Band minimum with anisotropic spin–orbit coupling, in a hexagonal lattice with plane group p6mm

A spin-½ particle in the infinite plane has H = p² + 0.3 p₁σy − 0.15 p₂σx + V, where p₁ and p₂ are the components of −i∇ along ∇x and across it (on the side of ∇y), and

V = 0.4 C₁ − 0.2 C₂ + 0.1 C₃ + 0.1 C₄
C₁ = cos x + cos y + cos(x − y)
C₂ = cos(2x − y) + cos(x − 2y) + cos(x + y)
C₃ = cos 2x + cos 2y + cos(2x − 2y)
C₄ = cos(3x − 2y) + cos(3x − y) + cos(2x − 3y) + cos(2x + y) + cos(x − 3y) + cos(x + 2y)

The coordinates are the phases bᵢ·r of the cell's reciprocal basis, so ∇² = ∂x² + ∂x∂y + ∂y², with energies in units of ħ²b₁²/2m. Reciprocal vectors G = (h, j) have integer entries, and |G|² = h² + hj + j². Bound its least energy E₁ over all Bloch vectors.

Bounds are rounded outwards (lower ones down, upper ones up), and squared distances are rounded up. Percentages come from the printed numbers.

Term by term V ≥ −(0.4×3 + 0.2×3 + 0.1×3 + 0.1×6) = −2.7, and subdividing the cell proves V ≥ v = −1.66. First bound E₀, the least energy of p² + V, whose eigenfunction is positive and so fully symmetric.

function | t = p² | mean square
f₁ = 1 | 0 | 1
f₂ = cos x + cos y + cos(x − y) | 1 | 3/2
f₃ = cos(2x − y) + cos(x − 2y) + cos(x + y) | 3 | 3/2
f₄ = cos 2x + cos 2y + cos(2x − 2y) | 4 | 3/2
f₅ = cos(3x − 2y) + cos(3x − y) + cos(2x − 3y) + cos(2x + y) + cos(x − 3y) + cos(x + 2y) | 7 | 3
f₆ = cos 3x + cos 3y + cos(3x − 3y) | 9 | 3/2
f₇ = cos(4x − 2y) + cos(2x − 4y) + cos(2x + 2y) | 12 | 3/2
f₈ = cos(4x − 3y) + cos(4x − y) + cos(3x − 4y) + cos(3x + y) + cos(x − 4y) + cos(x + 3y) | 13 | 3

C₁f₁ = f₂
C₂f₁ = f₃
C₃f₁ = f₄
C₄f₁ = f₅
Vf₁ = 0.4 f₂ − 0.2 f₃ + 0.1 f₄ + 0.1 f₅
C₁f₂ = (3/2) f₁ + f₂ + f₃ + (1/2) f₄
C₂f₂ = f₂ + f₄ + (1/2) f₅
C₃f₂ = (1/2) f₂ + f₃ + (1/2) f₅ + (1/2) f₆
C₄f₂ = f₃ + f₄ + (1/2) f₅ + f₆ + f₇ + (1/2) f₈
Vf₂ = 0.6 f₁ + 0.25 f₂ + 0.6 f₃ + 0.1 f₄ + 0.15 f₆ + 0.1 f₇ + 0.05 f₈

Orthogonal to f₁ and f₂, p² + V ≥ t + v ≥ 3 − 1.66 = 1.34. So E = −0.299 is a lower bound if the Schur complement of p² + V − E on f₁ and f₂ is nonnegative. Each other function lowers that by at most the product of its couplings over t + v − E, which leaves [[a, b], [b, c]], with
a = 0.299 − 0.06/1.639 − 0.015/2.639 − 0.03/5.639 ≥ 0.2513
c = 2.3235 − 0.54/1.639 − 0.015/2.639 − 0.03375/7.639 − 0.015/10.639 − 0.0075/11.639 ≥ 1.9818
|b| = |0.6 + 0.18/1.639 − 0.015/2.639| ≤ 0.7042
As a > 0 and ac ≥ b², E₀ ≥ −0.299. From above, f₁ + u f₂ has energy (1.2 u + 1.875 u²)/(1 + 1.5 u²), and u = −0.28 gives E₀ ≤ −0.169. More functions give −0.24568 ≤ E₀ ≤ −0.24567.

Without V the least energy is min [p² − 0.3 |p|] = −0.0225, so E₁ ≥ −1.6825. Multiplying the minimizing spinor plane wave by that eigenfunction gives E₁ ≤ E₀ − 0.0225 ≤ −0.2681. Completing squares, H = (p₁ + 0.15σy)² + (p₂ − 0.075σx)² − 0.028125 + V. A gauge field, even a matrix one, can't bring the kinetic energy below that of the spinor's modulus, so this diamagnetic inequality gives E₁ ≥ E₀ − 0.028125 ≥ −0.2739. Or give a share s of p² to the spin terms and the rest to V, and add the two parts' least energies. These rows include the best of s = 0.1, 0.2, …, 0.9:

s | spin part ≥ | lattice part ≥ | E₁ ≥
0.1 | −0.2250 | −0.2696 | −0.4946
0.3 | −0.0750 | −0.3338 | −0.4088
0.5 | −0.0450 | −0.4360 | −0.4810

V's symmetries that keep the two axes, with the spin turned to match, and time reversal leave 1/4 of the zone, a quadrilateral with corners Γ = (0, 0), M = (1/2, 0), K = (1/3, 1/3) and K′ = (−1/3, 2/3). Keep 218 spinor waves, and use H ≥ p² − 0.3 |p| − 1.66 on the rest, with |p| ≥ |G| − max |k|, in a Schur complement at energy 0.4, to get a lower matrix. Cut the domain into cells, and let μ be the lower matrix's least eigenvalue at k, which is at most the lowest band there. For any point c, μ − |k − c|² is concave in k, so its least value at the corners bounds the whole cell. With rounded entries, eight triangles give E₁ ≥ −0.2777:

corners | μ there | c | squared distance to c | least difference
(−1/6, 1/3), (−1/12, 5/12), K′ | −0.2260, −0.1992, −0.1654 | (−0.19, 0.38) | 0.0017, 0.0167, 0.0617 | −0.2277
(−1/6, 1/3), (1/6, 1/6), (−1/12, 5/12) | −0.2260, −0.2498, −0.1992 | (0.05, 0.23) | 0.0353, 0.0103, 0.0278 | −0.2613
Γ, (1/6, 1/6), (−1/6, 1/3) | −0.2532, −0.2498, −0.2260 | (0.05, 0.11) | 0.0201, 0.0235, 0.0485 | −0.2745
Γ, (1/4, 0), (1/6, 1/6) | −0.2532, −0.2624, −0.2498 | (0.13, 0.03) | 0.0217, 0.0117, 0.0251 | −0.2749
(1/6, 1/6), (0, 1/2), K′ | −0.2498, −0.1568, −0.1654 | (0, 0.33) | 0.0273, 0.0289, 0.1123 | −0.2777
(1/6, 1/6), K, (0, 1/2) | −0.2498, −0.1654, −0.1568 | (1/6, 1/6) | 0, 0.0834, 0.0834 | −0.2498
(1/6, 1/6), M, K | −0.2498, −0.1865, −0.1654 | (0.21, 0.15) | 0.0015, 0.0631, 0.0715 | −0.2513
(1/4, 0), M, (1/6, 1/6) | −0.2624, −0.1865, −0.2498 | (0.23, 0.03) | 0.0007, 0.0657, 0.0141 | −0.2639

Ritz's value at about (0.150, 0), found by the bisection below, gives E₁ ≤ −0.269636. The slack is the distance to the best upper bound, as a share of E₀ − E₁ ≈ 0.0240. Now bisect the worst cell repeatedly, each half keeping its parent's bound if that is better. Here the corner values and distances aren't rounded.

method | E₁ ≥ | slack | time
diamagnetic | −0.2739 | 18% | –
sharing, s = 0.3 | −0.4088 | 580% | –
two triangles | −0.3135 | 183% | 0.1 s
eight triangles | −0.2772 | 32% | 0.6 s
30 triangles | −0.269638 | 0.0083% | 2.2 s

So −0.269638 ≤ E₁ ≤ −0.269636. At Γ the band is at least −0.2532, so the minimum isn't there. The spin terms gain between 1.06 and 1.07 times what they do without V. At other couplings:

spin–orbit terms times | E₀ − E₁ | without V | a near-best k
0.5 | [0.0059, 0.0060] | 0.0056 | (0.08, 0)
1 | [0.0239, 0.0240] | 0.0225 | (0.15, 0)
1.5 | [0.0538, 0.0539] | 0.0506 | (0.23, 0)